Weighted cluster bounds for the Kondo–Hubbard model on the tetragonal lattice of chains at n = 1

Spin-½ electrons move on an infinite three-dimensional lattice. Each site i also has a localized spin ½, labelled i′. The bond vectors, in the lattice basis, are of two types:
  α (chains): (1,0,0), with t = 1
  β (between chains): (0,1,0), (0,0,1), with t = 0.7
Each site has six bonds.

  H = −Σ_bonds t T_ij + Σ_sites [(U/2) q_i² + J_K S_i·S_i′],

with T_ij = Σ_σ (c†_iσ c_jσ + h.c.), q_i = n_i − 1 and S_i the spin at i. Here U = 4 and J_K = −2. There is n = 1 electron per site, and e is the ground-state energy per site. How well do clusters of 2 to 6 sites, and stars, bound e from below?

Bounds are rounded outwards (lower ones down, upper ones up), and levels are rounded down unless marked “about”. Unless stated otherwise, gaps and percentages come from the printed numbers.

Single bonds. Sharing each site's terms equally among its bonds writes H as a sum of two-site operators h.
  α, 1 per cell: h = −T_12 − (1/3)(S_1·S_1′ + S_2·S_2′) + (1/3)(q_1² + q_2²). With N = 0 to 4 electrons the lowest levels are 2/3, −0.75, −1.7181, −0.75 and 2/3.
  β, 2 per cell: h = −0.7 T_12 − (1/3)(S_1·S_1′ + S_2·S_2′) + (1/3)(q_1² + q_2²). The levels are 2/3, −0.45, −1.1409, −0.45 and 2/3.
The minima add, so e ≥ −1.7181 + 2 × (−1.1409) = −3.9999.

Stars. Give each site its own terms and half of each of its bonds. Its neighbours then enter through a single orbital 2, with hopping ½√(Σt²).
  Σt² = 2 × 1² + 4 × 0.7², so h = −√0.99 T_12 − 2 S_1·S_1′ + 2 q_1², with lowest levels 2, 0.75 − 0.05√1021 ≥ −0.8477, −1.4528, 0.75 − 0.05√1021 ≥ −0.8477 and 2 for N = 0 to 4.
So e ≥ −1.4528.

Upper bounds come from trial states. Uncorrelated sites, filled at random so as to minimize just the on-site terms, have energy −0.5. A Fermi sea among frozen local spins (hardly any net spin) gives e ≤ −1.1589. Separate rods holding 1/2 of the bonds, in matrix-product states of bond dimension 50, give e ≤ −0.9876. A gap is the distance from a lower bound to −1.1589, relative to the energy −0.5 + 1.1589 = 0.6589 gained over the uncorrelated sites.

Anderson's clusters. Averaging a ground state over the lattice's symmetries keeps its energy and gives equivalent terms equal means. So if a cluster operator h has the same total coefficient, for each type of term, as one cell of H, then e = ⟨h⟩, which is at least the lowest level λ of h over all sectors of particle number and Sᶻ. Particle–hole symmetry makes a chemical potential unnecessary. A cluster's means refer to the lowest state of h, or to a mixture if there are several. The table gives the lower bound on e when each total is shared equally, and when the shares are optimized. Sites are named by position, so 100 is the site at (1,0,0).
row | sites | shape | bonds | largest sector | equal weights | optimized | gap | seconds
(a) | 000 001 100 | path | 1α 1β | 56 | −2.9533 | −2.7130 | 236% | 0.1
(b) | 000 001 100 101 | 4-ring | 2α 2β | 346 | −2.2344 | −2.2344 | 163% | <0.1
(c) | 010 100 110 210 | star | 2α 1β | 346 | −2.8929 | −2.4364 | 194% | 0.4
(d) | 000 001 100 101 200 | 4-ring, one dangling site | 3α 2β | 2252 | −2.4506 | −2.2183 | 161% | 4
(e) | 011 101 110 111 211 | star | 2α 2β | 2252 | −2.2790 | −1.8172 | 99.9% | 3
(f) | 000 001 100 101 200 201 | two 4-rings | 4α 3β | 15184 | −2.2016 | −2.1833 | 155% | 55
(g) | 011 101 110 111 112 211 | star | 2α 3β | 15184 | −2.0872 | −1.5796 | 64% | 85
With equal weights (d) and (e) each lose to some smaller cluster. Optimized, (e) with 5 sites beats every equal-weight row. At equal size, optimized (e) beats (d) and (g) beats (f) despite having fewer bonds. No row reaches the star bound.

Number the sites as listed, from 1. Row (a) has bonds α 13, β 12. Its optimized weights round to
  h = −T_13 − 1.4 T_12 − 1.96 S_1·S_1′ − 0.03 S_2·S_2′ − 0.01 S_3·S_3′ + 1.94 q_1² + 0.1 q_2² − 0.04 q_3².
With 0, 1, 2, … electrons the lowest levels are about 2.00, −1.33, −2.713, −2.713, −2.713, −1.33, 2.00. The proved minimum gives e ≥ −2.7131. A separate certificate, not shown, has less rounded coefficients, and its own minimum over all particle numbers gives −2.7130.

Row (c) has bonds α 13 34, β 23. Its optimized weights round to
  h = −(T_13 + T_34)/2 − 1.4 T_23 − 2 S_3·S_3′ + 2 q_3².
The levels are about 2.00, −1.26, −2.436, −2.436, −2.436, −2.436, −2.436, −1.26, 2.00. The proved minimum gives e ≥ −2.4364.

Row (e) has bonds α 14 45, β 24 34. In its certificate, h is the sum over rows of the coefficient times the average of the operators.
operators | equal share | mean at equal shares (uncertified) | optimized coefficient, rounded
S_i·S_i′, total −2:
  S_1·S_1′, S_5·S_5′ | 2/5 | 0.22 | 0
  S_2·S_2′, S_3·S_3′ | 2/5 | 0.19 | 0
  S_4·S_4′ | 1/5 | 0.08 | −2
q_i², total 2:
  q_1², q_5² | 2/5 | 0.11 | 0
  q_2², q_3² | 2/5 | 0.20 | 0
  q_4² | 1/5 | 0.42 | 2
The terms that leave no choice add −(T_14 + T_45)/2 − 1.4(T_24 + T_34)/2.
The levels are about 2.00, −0.99, −1.817, −1.817, −1.817, −1.817, −1.817, −1.817, −1.817, −0.99, 2.00. The proved minimum gives e ≥ −1.8172. Equal weights let ⟨q_4²⟩ exceed ⟨q_1²⟩ by 0.31, and the optimum brings both to about 0.27.

Reweighting (e) gains 0.4618, or 41% of its gap at equal weights. By the unrounded bounds of separate runs, reweighting only q_i² gives 81% of that gain and only S_i·S_i′ gives 33%.

The gap 0.6583 of (e) splits among the terms of H by the difference of their uncertified means:
term | coefficient per site | mean in the bound | in the best trial state | part of the gap
T_ij on α bonds | −1 | 0.69822 | 0.59205 | 0.1062
T_ij on β bonds | −1.4 | 0.97757 | 0.39028 | 0.8222
S_i·S_i′ | −2 | 0.14588 | 0.19767 | −0.1036
q_i² | 2 | 0.27072 | 0.18741 | −0.1666
These approximate parts add up to 0.6582.

Result: −1.4528 ≤ e ≤ −1.1589, a gap of 45%. The lower bound comes from the stars, as worked above.